Ten impenetrable particles of unequal masses

Point particles of masses 3, 1, 3, 2, 6, 3, 4, 1, 6 and 6 keep that order in a hard box of length 1. H = −Σ(1/mᵢ)∂ᵢ², and ψ vanishes at every contact, so this is a billiard in a 10-simplex. Bound its ground energy E, in units of π².

Bounds are rounded outwards (lower ones down, upper ones up). Percentages come from the printed bounds.

Equal masses m are free fermions with E = 385/m, and adding mass lowers E, so 385/6 ≤ E ≤ 385.

Let s₀, …, s₁₀ be the gaps. Their product φ is positive, and its local energy Hφ/φ, whose minimum is a lower bound (Barta), is 2/(3s₀s₁) + 2/(s₁s₂) + 2/(3s₂s₃) + 1/(s₃s₄) + 1/(3s₄s₅) + 2/(3s₅s₆) + 1/(2s₆s₇) + 2/(s₇s₈) + 1/(3s₈s₉) + 1/(3s₉s₁₀). Apply AM–GM with the weights (5, 7, 3, 6, 2, 5, 3, 8, 2, 5)/46. The resulting monomial is least at s = (5, 12, 10, 9, 8, 7, 8, 11, 10, 7, 5)/92, so π²E ≥ 8×46³/(5¹⁰·7²¹·8²⁴·9¹²·10²⁰·11¹¹·12²⁵·15¹⁰·30⁵)^(1/46), or E ≥ 89.66.

Dropping the kinetic energy of every (k + 1)-th particle turns it into a wall that may stand anywhere. A block between walls costs e/length², and by Hölder the blocks together cost at least (Σ∛e)³. Unequal blocks are triangles and tetrahedra, certified by finite elements. Their e and all cube roots are rounded down.

k | frozen particles | blocks' masses and e | cost
1 | 1, 3, 5, 7, 9 | (1) 1; (2) 1/2; (3) 1/3; (1) 1; (6) 1/6 | (1 + 0.793 + 0.693 + 1 + 0.550)³ ≥ 65.74
1 | 2, 4, 6, 8, 10 | (3) 1/3; (3) 1/3; (6) 1/6; (4) 1/4; (6) 1/6 | (0.693 + 0.693 + 0.550 + 0.629 + 0.550)³ ≥ 30.22
2 | 1, 4, 7, 10 | (1, 3) 3.111; (6, 3) 1.214; (1, 6) 2.475 | (1.459 + 1.066 + 1.352)³ ≥ 58.27
2 | 2, 5, 8 | (3) 1/3; (3, 2) 2.062; (3, 4) 1.450; (6, 6) 5/6 | (0.693 + 1.272 + 1.131 + 0.941)³ ≥ 65.79
2 | 3, 6, 9 | (3, 1) 3.111; (2, 6) 1.555; (4, 1) 2.812; (6) 1/6 | (1.459 + 1.158 + 1.411 + 0.550)³ ≥ 95.94
3 | 1, 5, 9 | (1, 3, 2) 8.346; (3, 4, 1) 6.896; (6) 1/6 | (2.028 + 1.903 + 0.550)³ ≥ 89.97
3 | 2, 6, 10 | (3) 1/3; (3, 2, 6) 4.358; (4, 1, 6) 5.466 | (0.693 + 1.633 + 1.761)³ ≥ 68.26
3 | 3, 7 | (3, 1) 3.111; (2, 6, 3) 4.622; (1, 6, 6) 5.220 | (1.459 + 1.665 + 1.734)³ ≥ 114.6
3 | 4, 8 | (3, 1, 3) 7.028; (6, 3, 4) 3.381; (6, 6) 5/6 | (1.915 + 1.500 + 0.941)³ ≥ 82.65

Each particle moves in k of its k + 1 rows, so E ≥ 65.74 + 30.22 ≥ 95.96, E ≥ (58.27 + 65.79 + 95.94)/2 ≥ 110.0 and E ≥ (89.97 + 68.26 + 114.6 + 82.65)/3 ≥ 118.4. From above, try Πsᵃ, with a power a for each gap.

gap | adjacent Σ1/m | a | Σ(1/m)/(2a − 1) | mean s
s₀ | 1/3 | 5/4 | 2/9 | 3.5/43 = 0.081
s₁ | 1/3 + 1 = 4/3 | 7/4 | 8/15 | 4.5/43 = 0.105
s₂ | 1 + 1/3 = 4/3 | 7/4 | 8/15 | 4.5/43 = 0.105
s₃ | 1/3 + 1/2 = 5/6 | 3/2 | 5/12 | 4/43 = 0.093
s₄ | 1/2 + 1/6 = 2/3 | 3/2 | 1/3 | 4/43 = 0.093
s₅ | 1/6 + 1/3 = 1/2 | 5/4 | 1/3 | 3.5/43 = 0.081
s₆ | 1/3 + 1/4 = 7/12 | 5/4 | 7/18 | 3.5/43 = 0.081
s₇ | 1/4 + 1 = 5/4 | 7/4 | 1/2 | 4.5/43 = 0.105
s₈ | 1 + 1/6 = 7/6 | 7/4 | 7/15 | 4.5/43 = 0.105
s₉ | 1/6 + 1/6 = 1/3 | 5/4 | 2/9 | 3.5/43 = 0.081
s₁₀ | 1/6 | 1 | 1/6 | 3/43 = 0.070

With Σ(2a + 1) = 43 and the fourth column's sum, Dirichlet's integral gives π²E ≤ 42×41×(247/60)/4. A polynomial factor improves on it:

degree | terms | E ≤ | excess over 118.4 | time
0 | 1 | 179.6 | 52% | 5 ms
1 | 11 | 175.0 | 48% | 5 ms
2 | 66 | 162.2 | 37% | 10 ms
3 | 286 | 158.0 | 33% | 0.2 s

So 118.4 ≤ E ≤ 158.0, where the lower bound is that of k = 3. The last trial state has the mean gaps (0.073, 0.112, 0.113, 0.097, 0.090, 0.082, 0.086, 0.109, 0.107, 0.072, 0.059).